Anticommuting sets for a cluster–Ising model on a trigonal bipyramid

Each site has a spin ½ with Pauli matrices X, Y, Z, and a string is a product of these. Enclose the lowest eigenvalue E₀ of
  (a) H = −2X₁Z₂Z₃Z₄Z₅ − 2Z₁X₂Z₃Z₄Z₅ − 2Z₁Z₂X₃Z₄Z₅ − 2Z₁Z₂Z₃X₄ − 2Z₁Z₂Z₃X₅ + X₁X₂ + X₁X₃ + X₁X₄ + X₁X₅ + X₂X₃ + X₂X₄ + X₂X₅ + X₃X₄ + X₃X₅
  (b) H = −4X₁Z₂Z₃Z₄Z₅ − 4Z₁X₂Z₃Z₄Z₅ − 4Z₁Z₂X₃Z₄Z₅ − 4Z₁Z₂Z₃X₄ − 4Z₁Z₂Z₃X₅ − Z₁Z₂ − Z₁Z₃ − Z₁Z₄ − 3Z₁Z₅ − Z₂Z₃ − Z₂Z₄ − 3Z₂Z₅ − Z₃Z₄ − 3Z₃Z₅

Bounds are rounded outwards (lower ones down, upper ones up). Percentages come from the rounded numbers as printed.

(a) Giving each term its own lowest eigenvalue, E₀ ≥ −19. These terms anticommute:
  X₁Z₂Z₃Z₄Z₅ with X₁X₂, X₁X₃, X₁X₄, X₁X₅
  Z₁X₂Z₃Z₄Z₅ with X₁X₂, X₂X₃, X₂X₄, X₂X₅
  Z₁Z₂X₃Z₄Z₅ with X₁X₃, X₂X₃, X₃X₄, X₃X₅
  Z₁Z₂Z₃X₄ with X₁X₄, X₁X₅, X₂X₄, X₂X₅, X₃X₄, X₃X₅
  Z₁Z₂Z₃X₅ with X₁X₄, X₁X₅, X₂X₄, X₂X₅, X₃X₄, X₃X₅
A sum Σ aP of mutually anticommuting strings squares to Σ a², so it is at least −√(Σ a²). Splitting the terms into such groups,
  X₁X₄ − 2Z₁Z₂Z₃X₄ ≥ −√(1 + 4) = −√5
  X₂X₄ − 2Z₁X₂Z₃Z₄Z₅ ≥ −√(1 + 4) = −√5
  X₃X₄ − 2Z₁Z₂X₃Z₄Z₅ ≥ −√(1 + 4) = −√5
  X₁X₅ − 2X₁Z₂Z₃Z₄Z₅ ≥ −√(1 + 4) = −√5
  X₃X₅ − 2Z₁Z₂Z₃X₅ ≥ −√(1 + 4) = −√5
  X₁X₂ + X₁X₃ + X₂X₃ + X₂X₅ ≥ −4 (term by term)
and E₀ ≥ −4 − 5√5 ≥ −15.1804.

Putting a = ⟨P⟩ gives Σ⟨P⟩² ≤ 1 on any such set. These inequalities can be added with weights, even where the sets overlap. The weighted sets
  4 × {Z₁Z₂Z₃X₄, X₂X₄}
  3 × {Z₁Z₂Z₃X₄, X₃X₄}
  4 × {Z₁Z₂Z₃X₅, X₁X₄}
  1 × {Z₁Z₂Z₃X₅, X₃X₄}
  2 × {Z₁Z₂Z₃X₅, X₁X₅}
  2 × {Z₁Z₂X₃Z₄Z₅, X₁X₃}
  1 × {Z₁Z₂X₃Z₄Z₅, X₂X₃}
  4 × {Z₁Z₂X₃Z₄Z₅, X₃X₅}
  3 × {Z₁X₂Z₃Z₄Z₅, X₂X₃}
  4 × {Z₁X₂Z₃Z₄Z₅, X₂X₅}
  4 × {X₁Z₂Z₃Z₄Z₅, X₁X₂}
  2 × {X₁Z₂Z₃Z₄Z₅, X₁X₃}
  2 × {X₁Z₂Z₃Z₄Z₅, X₁X₅}
add up to 8⟨X₁Z₂Z₃Z₄Z₅⟩² + 7⟨Z₁X₂Z₃Z₄Z₅⟩² + 7⟨Z₁Z₂X₃Z₄Z₅⟩² + 7⟨Z₁Z₂Z₃X₄⟩² + 7⟨Z₁Z₂Z₃X₅⟩² + 4⟨X₁X₂⟩² + 4⟨X₁X₃⟩² + 4⟨X₁X₄⟩² + 4⟨X₁X₅⟩² + 4⟨X₂X₃⟩² + 4⟨X₂X₄⟩² + 4⟨X₂X₅⟩² + 4⟨X₃X₄⟩² + 4⟨X₃X₅⟩² ≤ 36. By Cauchy–Schwarz, with each squared coupling divided by its coefficient in that sum,
  ⟨H⟩² ≤ 36·(4/8 + 4/7 + 4/7 + 4/7 + 4/7 + 1/4 + 1/4 + 1/4 + 1/4 + 1/4 + 1/4 + 1/4 + 1/4 + 1/4) = 1269/7,
so E₀ ≥ −13.4643.

For an upper bound, start from the state with Z₁Z₂Z₃X₄ = Z₁Z₂Z₃X₅ = Z₁Z₂X₃Z₄Z₅ = Z₁X₂Z₃Z₄Z₅ = X₁Z₂Z₃Z₄Z₅ = 1. With c = cos θ and s = sin θ, U = exp(iθG/2) has U†PU = cP + i·sPG if P anticommutes with G. Apply U in turn for
  G = Y₁Z₂Z₃, c₁ = 24/25, s₁ = 7/25
  G = Z₁Z₂Y₃, c₂ = 24/25, s₂ = 7/25
  G = Z₁Y₂Z₃X₄X₅, c₃ = 24/25, s₃ = 7/25
Only products of the fixed strings have nonzero means in the starting state, so ⟨X₁Z₂Z₃Z₄Z₅⟩ = c₁ = 24/25, ⟨Z₁X₂Z₃Z₄Z₅⟩ = c₃ = 24/25, ⟨Z₁Z₂X₃Z₄Z₅⟩ = c₂ = 24/25, ⟨Z₁Z₂Z₃X₄⟩ = ⟨Z₁Z₂Z₃X₅⟩ = c₁c₂c₃ = 13824/15625, ⟨X₁X₂⟩ = ⟨X₁X₃⟩ = ⟨X₂X₃⟩ = 0, ⟨X₁X₄⟩ = ⟨X₁X₅⟩ = −s₁c₂c₃ = −4032/15625, ⟨X₂X₄⟩ = ⟨X₂X₅⟩ = −c₁c₂s₃ = −4032/15625, ⟨X₃X₄⟩ = ⟨X₃X₅⟩ = −c₁s₂c₃ = −4032/15625. This gives ⟨H⟩ = −2·(24/25) − 2·(24/25) − 2·(24/25) − 2·(13824/15625) − 2·(13824/15625) − 4032/15625 − 4032/15625 − 4032/15625 − 4032/15625 − 4032/15625 − 4032/15625 ≤ −10.8472.

Hence −13.4643 ≤ E₀ ≤ −10.8472, a gap of 24% of the trial energy's depth below the spectrum's mean (at 0). Numerically (uncertified) E₀ ≈ −10.8924, so the lower bound has 98% of the slack. In the numerical ground state the sets have Σ⟨P⟩² ≈ 0.88, 0.88, 0.88, 0.88, 0.88, 0.93, 0.93, 0.96, 0.93, 0.96, 0.93, 0.93, 0.96. Equality in the bound would need, among other things, ⟨X₁X₂⟩ ≈ −0.67, ⟨X₁X₃⟩ ≈ −0.67 and ⟨X₂X₃⟩ ≈ −0.67, where that state has −0.07, −0.07 and −0.07.

(b) Term by term, E₀ ≥ −35. These terms anticommute:
  X₁Z₂Z₃Z₄Z₅ with Z₁Z₂, Z₁Z₃, Z₁Z₄, Z₁Z₅
  Z₁X₂Z₃Z₄Z₅ with Z₁Z₂, Z₂Z₃, Z₂Z₄, Z₂Z₅
  Z₁Z₂X₃Z₄Z₅ with Z₁Z₃, Z₂Z₃, Z₃Z₄, Z₃Z₅
  Z₁Z₂Z₃X₄ with Z₁Z₄, Z₂Z₄, Z₃Z₄
  Z₁Z₂Z₃X₅ with Z₁Z₅, Z₂Z₅, Z₃Z₅
Grouping the terms,
  −4Z₁Z₂Z₃X₄ − Z₁Z₄ ≥ −√(16 + 1) = −√17
  −Z₃Z₄ − 4Z₁Z₂X₃Z₄Z₅ ≥ −√(1 + 16) = −√17
  −4Z₁Z₂Z₃X₅ − 3Z₃Z₅ ≥ −√(16 + 9) = −5
  −3Z₁Z₅ − 4X₁Z₂Z₃Z₄Z₅ ≥ −√(9 + 16) = −5
  −3Z₂Z₅ − 4Z₁X₂Z₃Z₄Z₅ ≥ −√(9 + 16) = −5
  −Z₁Z₂ − Z₁Z₃ − Z₂Z₃ − Z₂Z₄ ≥ −4 (term by term)
and E₀ ≥ −19 − 2√17 ≥ −27.2463.

The weighted sets
  1 × {Z₁Z₂Z₃X₄, Z₁Z₄}
  1 × {Z₁Z₂Z₃X₄, Z₂Z₄}
  1 × {Z₁Z₂Z₃X₄, Z₃Z₄}
  2 × {Z₁Z₂Z₃X₅, Z₁Z₅}
  1 × {Z₁Z₂Z₃X₅, Z₂Z₅}
  3 × {Z₁Z₂X₃Z₄Z₅, Z₃Z₅}
  1 × {Z₁X₂Z₃Z₄Z₅, Z₂Z₃}
  2 × {Z₁X₂Z₃Z₄Z₅, Z₂Z₅}
  1 × {X₁Z₂Z₃Z₄Z₅, Z₁Z₂}
  1 × {X₁Z₂Z₃Z₄Z₅, Z₁Z₃}
  1 × {X₁Z₂Z₃Z₄Z₅, Z₁Z₅}
add up to 3⟨X₁Z₂Z₃Z₄Z₅⟩² + 3⟨Z₁X₂Z₃Z₄Z₅⟩² + 3⟨Z₁Z₂X₃Z₄Z₅⟩² + 3⟨Z₁Z₂Z₃X₄⟩² + 3⟨Z₁Z₂Z₃X₅⟩² + ⟨Z₁Z₂⟩² + ⟨Z₁Z₃⟩² + ⟨Z₁Z₄⟩² + 3⟨Z₁Z₅⟩² + ⟨Z₂Z₃⟩² + ⟨Z₂Z₄⟩² + 3⟨Z₂Z₅⟩² + ⟨Z₃Z₄⟩² + 3⟨Z₃Z₅⟩² ≤ 15. By Cauchy–Schwarz,
  ⟨H⟩² ≤ 15·(16/3 + 16/3 + 16/3 + 16/3 + 16/3 + 1 + 1 + 1 + 9/3 + 1 + 1 + 9/3 + 1 + 9/3) = 625,
so E₀ ≥ −25.

For an upper bound, start from the state with Z₁Z₂Z₃X₄ = Z₁Z₂Z₃X₅ = Z₁Z₂X₃Z₄Z₅ = Z₁X₂Z₃Z₄Z₅ = X₁Z₂Z₃Z₄Z₅ = 1. Apply U in turn for
  G = Z₁Z₃Y₅, c₁ = 12/13, s₁ = 5/13
  G = Y₁Z₂Z₃Z₄, c₂ = 12/13, s₂ = 5/13
  G = Z₁Z₂Y₃Z₄, c₃ = 15/17, s₃ = 8/17
Then ⟨X₁Z₂Z₃Z₄Z₅⟩ = c₂ = 12/13, ⟨Z₁X₂Z₃Z₄Z₅⟩ = c₁ = 12/13, ⟨Z₁Z₂X₃Z₄Z₅⟩ = c₃ = 15/17, ⟨Z₁Z₂Z₃X₄⟩ = 1, ⟨Z₁Z₂Z₃X₅⟩ = c₁c₂c₃ = 2160/2873, ⟨Z₁Z₂⟩ = s₁s₂ = 25/169, ⟨Z₁Z₃⟩ = s₂s₃ = 40/221, ⟨Z₁Z₄⟩ = ⟨Z₂Z₄⟩ = ⟨Z₃Z₄⟩ = 0, ⟨Z₁Z₅⟩ = s₂ = 5/13, ⟨Z₂Z₃⟩ = s₁s₃ = 40/221, ⟨Z₂Z₅⟩ = s₁ = 5/13, ⟨Z₃Z₅⟩ = s₃ = 8/17. This gives ⟨H⟩ = −4·(12/13) − 4·(12/13) − 4·(15/17) − 4 − 4·(2160/2873) − 25/169 − 40/221 − 3·(5/13) − 40/221 − 3·(5/13) − 3·(8/17) ≤ −22.1507.

Hence −25 ≤ E₀ ≤ −22.1507, a gap of 13% of the trial energy's depth below the spectrum's mean (at 0). Numerically E₀ ≈ −23.1246, so the lower bound has 66% of the slack. In the ground state the sets have Σ⟨P⟩² ≈ 0.94, 0.94, 0.94, 0.78, 0.78, 0.92, 0.82, 0.92, 0.82, 0.82, 0.92. Equality in the bound would need, among other things, ⟨Z₁Z₂Z₃X₅⟩ ≈ 0.80, ⟨Z₁Z₄⟩ ≈ 0.60 and ⟨Z₂Z₄⟩ ≈ 0.60, where that state has 0.69, 0.31 and 0.31.